A one-dimensional complex A₂B₂ with contact forces

The real line holds two bosons A of mass 9 and charge −1 and two bosons B of mass 1 and charge 3. H = Σpᵢ²/2mᵢ + Σgᵢⱼδ(xᵢ − xⱼ) over six pairs (ħ = 1), with the charges' products g(AA) = 1, g(AB) = −3 and g(BB) = 9. Is A₂B₂ stable, and where is the bottom E of its spectrum?

Decimal bounds are rounded outwards (lower ones down, upper ones up). Percentages come from the printed bounds.

A pair of reduced mass μ has the cusp exp(−κ|x|), with κ = −μg: κ(AA) = −1 × 9/2 = −9/2, κ(AB) = 3 × 9/10 = 27/10 and κ(BB) = −9 × 1/2 = −9/2. So AB is bound at −½ × 27/10 × 3 = −81/20.

Hall–Post: the internal kinetic energy is the sum of the pairs' relative ones with weights (mᵢ + mⱼ)/20, and each weight divides that pair's energy. Dropping the AA and BB repulsion leaves E ≥ −4 × (81/20)/(1/2) = −162/5 = −32.4000.

Barta: E is at least the least Hψ/ψ of any positive ψ. The product ψ of the six cusps cancels every δ, and decays in each gap at the rate a = Σκ of the pairs spanning it. With vᵢ = −∂ᵢ ln ψ/mᵢ, the four orderings up to reflection have
ordering | a | v | Hψ/ψ = −Σ½mv²
AABB | 9/10, 54/5, 9/10 | −1/10, −11/10, 99/10, 9/10 | −9/200 − 1089/200 − 9801/200 − 81/200 = −549/10
ABAB | 9/10, −18/5, 9/10 | −1/10, 9/2, −1/2, 9/10 | −9/200 − 81/8 − 9/8 − 81/200 = −117/10
ABBA | 9/10, −18/5, 9/10 | −1/10, 9/2, −9/2, 1/10 | −9/200 − 81/8 − 81/8 − 9/200 = −1017/50
BAAB | 9/10, −18/5, 9/10 | −9/10, 1/2, −1/2, 9/10 | −81/200 − 9/8 − 9/8 − 81/200 = −153/50
The least value, in AABB, proves E ≥ −549/10 = −54.9000. The rate between AB and AB is −18/5, so ψ is not normalizable and is no trial state.

The v need not be a gradient. Squaring ∂ᵢ + mᵢvᵢ proves E ≥ −max Σ½mv² whenever the separation speeds of two neighbours, before and after their exchange, add up to at least −2g: −2 for AA, 6 for AB and −18 for BB. The optimum rounds to this, with v reversed and negated in mirror images.
ordering | v | Σ½mv²
AABB | 0, −0.58, 5.19, 0 | 14.98185
ABAB | −1.27, 0.65, 0.88, 2.8 | 14.8741
ABBA | −0.41, 3.67, −3.67, 0.41 | 14.9818
BAAB | −3.67, 0.41, −0.41, 3.67 | 14.9818
In AABB, for instance, AA has 2 × (−0.58) = −1.16, AB has 5.77 + 0.23 = 6 with ABAB and BB has 2 × (−5.19) = −10.38. Hence E ≥ −14.98185.

For an upper bound, let the rate in a gap depend freely on the two groups that it separates: a = 4.1 for A–AB₂, 2.4 for B–A₂B, 8.7 for A₂–B₂ and 1.6 for AB–AB.
ordering | probability | v | Σ½mv² | contacts Σga
AABB | 0.0789 | −41/90, −23/45, 6.3, 2.4 | 24.83 | 4.1 − 26.1 + 21.6 = −0.4
ABAB | 0.4290 | −41/90, 2.5, −4/45, 2.4 | 6.974 | −12.3 − 4.8 − 7.2 = −24.3
ABBA | 0.1256 | −41/90, 2.5, −2.5, 41/90 | 8.118 | −12.3 + 14.4 − 12.3 = −10.2
BAAB | 0.3665 | −2.4, 4/45, −4/45, 2.4 | 5.831 | −7.2 + 1.6 − 7.2 = −12.8
The unrounded entries give E ≤ −8.3208, and sums of 3, 8 and 24 such functions, with identical particles told apart and then symmetrized, give −8.7422, −9.2009 and −9.4792 (1.7 s).

Against E ≤ −9.4792, relative gaps are 242% for Hall–Post, 479% for Barta and 58% for the unrounded v, whose bound is −14.9603 (10 ms). Dropping the AA repulsion lowers that to −15.786. Dropping the BB repulsion lowers that to −21.880.

The same bound on the fragments gives thresholds of at least −10.8201 for B + A₂B, −81/10 for AB + AB, at least −5.8031 for A + AB₂ and 0 for A₂ + B₂. The upper bound is not below the value for B + A₂B, so stability is left open.